Cutting a C₂₄H₁₆ hydrocarbon with five hexagons into fragments: lower bounds in the Hubbard model

The molecule is C₂₄H₁₆, with the SMILES C=C1C(C2=CC=CC=C2)=CC2=CC3=CC=CC=C3C3=CC=CC1=C23. Its 24 carbons, numbered in that order, have one π orbital each, and the 28 bonds are 1–2–…–9, 10–11–…–24, 2–23, 3–10, 4–9, 11–24, 13–18 and 19–24. The Hamiltonian is H = −Σ tᵢⱼhᵢⱼ + U Σ nᵢ↑nᵢ↓, where hᵢⱼ = Σσ (c†ᵢσ cⱼσ + h.c.) hops along a bond. The hopping tᵢⱼ is 1.1 on 1–2 and 3–10, 0.9 on 2–3, 2–23, 3–4 and 10–11, and 1 on the other bonds, with U = 2.

We bound E₀, the lowest energy of this finite lattice model with 24 π electrons, using interacting pieces of at most six atoms.

Bounds are rounded outwards (lower ones down, upper ones up), unless marked “about”. Gaps and percentages come from the printed numbers.

From above, the best determinant found, which breaks spin symmetry with |n↑ − n↓| up to 0.34, gives −21.262 and a matrix-product state of bond dimension 300 gives E₀ ≤ −22.836, with a hopping energy of −31.6. For a lower bound, put xᵢ = nᵢ − 1 and qᵢ = xᵢ²/2. Since Σxᵢ = 0, the on-site terms equal 2Σqᵢ. If H is cut into pieces, E₀ is at least the sum of their lowest eigenvalues, each taken over all electron numbers N and spins S (Anderson's bound).

Start with the bonds. Each term is shared equally among those of the 28 pieces that contain it. Like pieces share a row.

piece | how many | N, S | energy ≥
−1.1h₁₂ + 2q₁ + (2/3)q₂ | 1 | 2, 0 | −1.6322
−0.9h₂₃ + (2/3)(q₂ + q₃) | 3 | 2, 0 | −1.4973
−1.1h₃,₁₀ + (2/3)q₃ + q₁₀ | 1 | 2, 0 | −1.8225
−h₄₅ + (2/3)q₄ + q₅ | 8 | 2, 0 | −1.6263
−h₅₆ + q₅ + q₆ | 9 | 2, 0 | −1.5616
−0.9h₁₀,₁₁ + q₁₀ + (2/3)q₁₁ | 1 | 2, 0 | −1.4310
−h₁₁,₂₄ + (2/3)(q₁₁ + q₂₄) | 5 | 2, 0 | −1.6943

So E₀ ≥ −1.6322 − 3×1.4973 − 1.8225 − 8×1.6263 − 9×1.5616 − 1.4310 − 5×1.6943 = −44.9139. The pieces' ground states disagree: ⟨q₂⟩ is 0.177 in {1, 2} but 0.204 in {2, 23} (the symmetry-averaged trial state has 0.182). Moving a little of a term to the piece where it contributes the higher energy raises the sum.

The next table tunes the shares, then adds a free-electron piece that spans the whole graph (its minimum is −Σ|one-electron levels|), and then lets overlapping pieces trade terms Sᵢ·Sⱼ, xᵢxⱼ and longer hops that cancel in the sum. A piece that lies inside a larger one is dropped. A linking piece is a bond that those rings miss, with its neighbours if that makes at most six.

pieces | how many | atoms in each | equal | tuned | free piece | trades | gap/hopping energy | seconds
bonds | 28 | 2 | −44.92 | −44.89 | −30.25 | −30.25 | 23% | 5.5
stars (an atom and its neighbours) | 23 | 3–4 | −27.87 | −25.75 | −25.64 | −25.56 | 8.6% | 7.9
connected triples | 41 | 3 | −30.89 | −29.19 | −26.78 | −26.71 | 12% | 15
hexagons with linking pieces | 7 | 4–6 | −26.89 | −26.11 | −25.03 | −24.86 | 6.4% | 24
connected sets of four | 70 | 4 | −31.29 | −25.46 | −25.36 | −24.55 | 5.4% | 86
bonds with all their neighbours | 27 | 4–6 | −28.03 | −25.20 | −25.11 | −23.82 | 3.1% | 83

For the bonds with all their neighbours, the three steps remove 54%, 2% and 25% of the equal shares' gap. The connected sets of four end above the hexagons with linking pieces, although the latter have up to six atoms. Without the free piece, the tuned bonds do worse than simply dropping U, which gives about −33.26.

Here is a whole certificate on the hexagons with linking pieces, with the shares from the column “free piece” rounded. A piece's slack is its mean in the trial state less its bound.

piece | copies | N, S | energy ≥ | slack
−1.1h₁₂ − 0.5h₂₃ − 0.6h₂,₂₃ + 2(q₁ + q₂) + 0.1q₂₃ | 1 | 4, 1 | −1.903 | 0.092
−0.3h₂₃ − 0.7h₃₄ − 0.5(h₃,₁₀ + h₄₅ + h₄₉) + 1.9q₃ + 1.8q₄ + 0.6q₁₀ | 1 | tie, 5 to 7 electrons | −2.034 | 0.210
−0.3h₃,₁₀ − 0.4h₁₀,₁₁ − 0.2h₁₁,₂₄ − 0.1h₂₃,₂₄ + 0.1q₃ + 1.4q₁₀ + q₁₁ + 0.8q₂₄ | 1 | 5, 1/2 | −0.731 | 0.286
−0.4(h₄₅ + h₄₉) − (h₅₆ + h₆₇ + h₇₈ + h₈₉) + 0.2q₄ + 2(q₅ + q₆ + q₇ + q₈ + q₉) | 1 | 6, 0 | −4.265 | 0.097
−0.4(h₁₁,₁₂ + h₁₂,₁₃) − 0.2(h₁₁,₂₄ + h₁₃,₁₈) − 0.1(h₁₈,₁₉ + h₁₉,₂₄) + q₁₁ + 2q₁₂ + 0.9q₁₃ + 0.5q₁₈ + 0.3q₁₉ + 0.4q₂₄ | 1 | 6, 0 | −0.920 | 0.361
−0.6h₁₃,₁₄ − 0.2h₁₃,₁₈ − (h₁₄,₁₅ + h₁₅,₁₆) − 0.9h₁₆,₁₇ − 0.5h₁₇,₁₈ + 1.1q₁₃ + 2(q₁₄ + q₁₅ + q₁₆ + q₁₇) + 1.5q₁₈ | 1 | 6, 0 | −3.457 | 0.275
−0.5h₁₉,₂₀ − 0.2h₁₉,₂₄ − (h₂₀,₂₁ + h₂₁,₂₂) − 0.7h₂₂,₂₃ − 0.3h₂₃,₂₄ + 1.7q₁₉ + 2(q₂₀ + q₂₁ + q₂₂) + 1.9q₂₃ + 0.8q₂₄ | 1 | 6, 0 | −2.898 | 0.354
−0.1(h₂₃ + h₄₅ + h₄₉ + h₁₆,₁₇) − 0.3(h₂,₂₃ + h₃,₁₀ + h₂₂,₂₃) − 0.2h₃₄ − 0.5(h₁₀,₁₁ + h₁₇,₁₈ + h₁₉,₂₀) − 0.6(h₁₁,₁₂ + h₁₁,₂₄ + h₁₂,₁₃ + h₁₃,₁₈ + h₂₃,₂₄) − 0.4h₁₃,₁₄ − 0.9h₁₈,₁₉ − 0.7h₁₉,₂₄ | 1 | free | −8.890 | 0.587

So E₀ ≥ −1.903 − 2.034 − 0.731 − 4.265 − 0.920 − 3.457 − 2.898 − 8.890 = −25.098. The slacks add up to 2.262, which is this certificate's gap, and 26% of that lies in the free piece. The best entry in the table of all the cuts gives −23.82 ≤ E₀ ≤ −22.836.